The saturation field of the Kondo–Hubbard model on the simple cubic lattice

Spin-½ electrons move on an infinite three-dimensional lattice. Each site i also has a localized spin ½, labelled i′. The bond vectors, in the lattice basis, are (1,0,0), (0,1,0), (0,0,1). Each site has six bonds.

  H = −Σ_bonds t T_ij + Σ_sites [(U/2) q_i² + J_K S_i·S_i′],

with T_ij = Σ_σ (c†_iσ c_jσ + h.c.), q_i = n_i − 1 and S_i the spin at i. Here t = 1, U = 5 and J_K = 0.5. There is n = 1 electron per site. A field adds −ω times the total Sᶻ. What is the least ω = ω_c at which the state with all spins up is a ground state?

Bounds are rounded outwards (lower ones down, upper ones up), and Lanczos's values of Δ up. Percentages come from the printed bounds.

A lower bound on ω_c. The polarized state cannot hop, and is an eigenstate of H with energy 0.125 per site. If one flipped spin changes H by Δ, a dilute gas of them wins for ω < −Δ. Apply S⁻_i, summed over the cells R with phase exp(ik·R) at k = (π, π, π). Lanczos's recursion from this state has the diagonal elements −0.25, 1459/308, ≈4.7669, ≈4.7409, ≈4.7437 and squared couplings 24.0625, ≈35.971, ≈37.718, ≈34.328. Numbers marked ≈ are rounded from exact fractions, which the later steps use. Two vectors give Δ = 691/308 − √(36864/5929 + 24.0625) ≤ −3.2592, and further ones −4.6130, −5.4372 and −5.9172.
A larger basis has every configuration, up to translation, that H reaches in a few steps from a flip within one site. With 130 of them, the lowest Δ is about −0.500 at k = (0, 0, 0), −1.062 at (0, 0, π/2), −1.687 at (0, 0, π), −2.722 at (0, π, π/2), −3.555 at (0, π, π), −4.666 at (2π/3, 2π/3, 2π/3) and −5.961 at (π, π, π). At k = (π, π, π) the proved bounds are:
steps | configurations | ω_c is at least
1 | 8 | 3.2650
2 | 26 | 4.6133
3 | 64 | 5.4471
4 | 130 | 5.9606
6 | 378 | 6.5084
8 | 834 | 6.7722
The flip can also fall apart. A hole at k = (π, π, π) changes H by at most −3.6250, and a distant down electron at k = (0, 0, 0) by at most −3.6250, so ω_c ≥ 7.25, which is better.

An upper bound. Spread the terms of one cell of H − ωSᶻ over equivalent places in a cluster operator h. The whole is then a positive sum of symmetric copies of h, so if all spins up is lowest in each, it is an exact ground state. The table has the least ω for which this was proved, with each type of term's total shared equally and with the shares optimized. Sites are named by position, so 100 is the site at (1,0,0).
row | sites | bonds | equal weights | optimized | excess over 7.25 | seconds
(a) | 000 001 | 1 | 10.012 | 10.012 | 38% | <0.1
(b) | 000 001 010 | 2 | 10.191 | 9.254 | 28% | <0.1
(c) | 000 001 010 011 | 4 | 8.882 | 8.882 | 23% | 0.4
(d) | 000 001 010 100 | 3 | 11.097 | 8.842 | 22% | 0.4

Row (a), with sites numbered from 1 as listed, has bonds 12. At ω = 10.02, take
  h = −3 T_12 + 0.5(S_1·S_1′ + S_2·S_2′)/2 + 2.5(q_1² + q_2²)/2 − 10.02(Sᶻ_1 + Sᶻ_2)/2 − 10.02(Sᶻ_1′ + Sᶻ_2′)/2.
All spins up has −9.895. With Sᶻ lower by ½, 1, 3/2, … the lowest levels exceed that by about 0.69, 0.004, 5.51, 5.01, 10.52, 10.02, 15.72, 20.04. So ω_c ≤ 10.02. The table's 10.012 has a separate certificate, not shown, with less rounded coefficients.

Row (b) has bonds 12 13. At ω = 9.26, take
  h = −3(T_12 + T_13)/2 + 0.165 S_1·S_1′ + 0.335(S_2·S_2′ + S_3·S_3′)/2 + 1.751 q_1² + 0.749(q_2² + q_3²)/2 − 4.585 Sᶻ_1 − 4.675(Sᶻ_2 + Sᶻ_3)/2 − 3.058 Sᶻ_1′ − 6.202(Sᶻ_2′ + Sᶻ_3′)/2.
All spins up has −9.135. The levels exceed that by about 0.29, 0.002, 1.27, 2.13, 4.30, 5.16, 7.41, 8.32, 10.53, 11.48, 15.69, 18.52. So ω_c ≤ 9.26. The table's 9.254 has a separate certificate.

Row (c) has bonds 12 13 24 34. At ω = 8.89, take
  h = −3(T_12 + T_13 + T_24 + T_34)/4 + 0.5(S_1·S_1′ + S_2·S_2′ + S_3·S_3′ + S_4·S_4′)/4 + 2.5(q_1² + q_2² + q_3² + q_4²)/4 − 8.89(Sᶻ_1 + Sᶻ_2 + Sᶻ_3 + Sᶻ_4)/4 − 8.89(Sᶻ_1′ + Sᶻ_2′ + Sᶻ_3′ + Sᶻ_4′)/4.
All spins up has −8.765. The levels exceed that by about 0.21, 0.002, 1.38, 2.06, 3.50, 4.21, 5.71, 6.42, 7.94, 8.66, 10.17, 10.95, 12.49, 13.34, 15.76, 17.78. So ω_c ≤ 8.89. The table's 8.882 has a separate certificate.

Row (d) has bonds 12 13 14. At ω = 8.85, take
  h = −3(T_12 + T_13 + T_14)/3 + 0.124 S_1·S_1′ + 0.376(S_2·S_2′ + S_3·S_3′ + S_4·S_4′)/3 + 1.649 q_1² + 0.851(q_2² + q_3² + q_4²)/3 − 4.358 Sᶻ_1 − 4.492(Sᶻ_2 + Sᶻ_3 + Sᶻ_4)/3 − 2.198 Sᶻ_1′ − 6.652(Sᶻ_2′ + Sᶻ_3′ + Sᶻ_4′)/3.
All spins up has −8.725. The levels exceed that by about 0.17, 0.002, 0.85, 1.34, 2.21, 2.69, 4.37, 4.85, 6.60, 7.12, 8.85, 9.40, 11.13, 11.67, 15.44, 17.70. So ω_c ≤ 8.85. The table's 8.842 has a separate certificate.

Row (d) is best, and equal weights reach only 8.882. Result: 7.25 ≤ ω_c ≤ 8.842. So no larger complex can lie more than 1.592 per flip below the best of the trial states. The upper bound comes from the separate certificate for row (d).